Temple and Lehmann bounds for a Navarro–Frenk–White halo in the d wave

In the continuum in three dimensions, H = −½∇² + V(r) (ħ = 1, unit mass), with V(r) = −50 ln(1 + r)/r. Bound the lowest level E with ℓ = 2, using N-term polynomials in r times r³ e^(−3r) or in r² times r³ e^(−1.5r²) as reduced radial functions. Errors are relative to the binding energy.

Bounds are rounded outwards (lower ones down, upper ones up), and Temple's parameter ρ is rounded down. Errors and the gap come from the printed numbers.

Temple's bound, E ≥ ⟨H⟩ − σ²/(ρ − ⟨H⟩) with σ² = ⟨H²⟩ − ⟨H⟩², follows from (H − E)(H − ρ) ≥ 0. It needs a ρ above ⟨H⟩ and no higher than the rest of this sector's spectrum. Interval arithmetic shows V + 3/r² ≥ −22.003 + 0.779328/sinh²(0.6r) − 16.578378 sech²(0.6r). That Pöschl–Teller potential, a constant plus ½[α²s(s − 1)/sinh²(αr) − α²b(b + 1) sech²(αr)] with α = 0.6, s = 2.64 and b = 9.11, adds ½[−α²(b − s − 2n)²] to that constant for n nodes. It therefore has its second level at −22.003 + ½[−(0.6·4.47)²] ≈ −25.600, so take ρ = −25.6. For reference, node counting gives −29.3592790 < E < −29.3592788. The tables give the N-term Ritz upper bound, that state's variance and Temple bound, and Lehmann's lower bound. Brackets give errors from the middle of the node count's interval.

For u = r³ e^(−3r), Hu/u = 9/r − 4.5 − 50 ln(1 + r)/r. ⟨1/r⟩ = 1 and ⟨ln(1 + r)/r⟩ ≈ 0.673287465, so ⟨H⟩ ≈ −29.164373. The square is 81/r² − 81/r + 20.25 + 2500 ln²(1 + r)/r² − 900 ln(1 + r)/r² + 450 ln(1 + r)/r, so ⟨H²⟩ ≈ 97.20000 − 81.00000 + 20.25000 + 1147.13139 − 633.56023 + 302.97936 ≈ 853.00052 and σ² ≈ 2.4399. Temple subtracts 2.4399/3.5644 ≈ 0.6845.
With u normalized and ru added, the matrices of 1, H and H² are S ≈ [[1, 1.16667], [1.16667, 1.55556]], H ≈ [[−29.1644, −33.9148], [−33.9148, −44.2752]] and G ≈ [[853.001, 986.97], [986.97, 1264.82]]. From the unrounded entries, Ritz's equation is λ² + 54.0380λ + 725.361 ≈ 0. Lehmann's bound, the best Temple bound in the span, is the root below ρ of det(G − ρH − λ(H − ρS)), here λ² + 37.6231λ + 240.464 ≈ 0.
N | Ritz | its σ² | its Temple bound | Lehmann
1 | −29.16 (0.68%) | 2.44 | −29.85 (1.7%) | −29.85 (1.7%)
2 | −29.17 (0.64%) | 3.00 | −30.02 (2.3%) | −29.47 (0.38%)
3 | −29.316 (0.15%) | 0.5094 | −29.454 (0.32%) | −29.371 (0.040%)
4 | −29.3566 (0.0091%) | 0.0807 | −29.379 (0.067%) | −29.3677 (0.029%)
6 | −29.35839 (0.0030%) | 0.0305 | −29.3666 (0.025%) | −29.3617 (0.0082%)
8 | −29.3592698 (0.000031%) | 0.000839 | −29.35950 (0.00075%) | −29.35940 (0.00041%)
At N = 8 (1.7 s), the Ritz state's innermost 1% of probability carries 84% of σ², and its outermost 1% carries 4%. The node count's ρ = −25.48 would take Lehmann's bound to −29.359351 (0.00025%).

For u = r³ e^(−1.5r²), Hu/u = 10.5 − 4.5r² − 50 ln(1 + r)/r. ⟨r²⟩ = 7/6 ≈ 1.1666667 and ⟨ln(1 + r)/r⟩ ≈ 0.69031086, so ⟨H⟩ ≈ −29.265543. The square is 110.25 − 94.5r² + 20.25r⁴ + 2500 ln²(1 + r)/r² − 1050 ln(1 + r)/r + 450r ln(1 + r), so ⟨H²⟩ ≈ 110.25000 − 110.25000 + 35.43750 + 1198.52640 − 724.82640 + 348.07884 ≈ 857.21634 and σ² ≈ 0.74433. Temple subtracts 0.74433/3.6655 ≈ 0.2031.
Adding r²u gives S ≈ [[1, 1.16667], [1.16667, 1.75]], H ≈ [[−29.2655, −34.3004], [−34.3004, −49.8092]] and G ≈ [[857.216, 1008.88], [1008.88, 1425.9]]. From the unrounded entries, Ritz's equation is λ² + 53.97323λ + 723.0204 ≈ 0. Lehmann's is λ² + 50.87721λ + 630.8951 ≈ 0.
N | Ritz | its σ² | its Temple bound | Lehmann
1 | −29.265 (0.32%) | 0.744 | −29.47 (0.38%) | −29.47 (0.38%)
2 | −29.279 (0.27%) | 0.741 | −29.49 (0.45%) | −29.47 (0.38%)
3 | −29.3546 (0.016%) | 0.0906 | −29.379 (0.067%) | −29.378 (0.064%)
4 | −29.3546 (0.016%) | 0.0910 | −29.379 (0.067%) | −29.376 (0.057%)
6 | −29.35876 (0.0018%) | 0.0177 | −29.3635 (0.014%) | −29.3631 (0.013%)
8 | −29.35917 (0.00037%) | 0.00519 | −29.3606 (0.0045%) | −29.3605 (0.0042%)
At N = 8 (2.1 s), the Ritz state's innermost 1% of probability carries 51% of σ², and its outermost 1% carries 8%.

With ρ = −25.6, the tables give at best −29.35940 ≤ E ≤ −29.3592698, a gap of 0.00044%.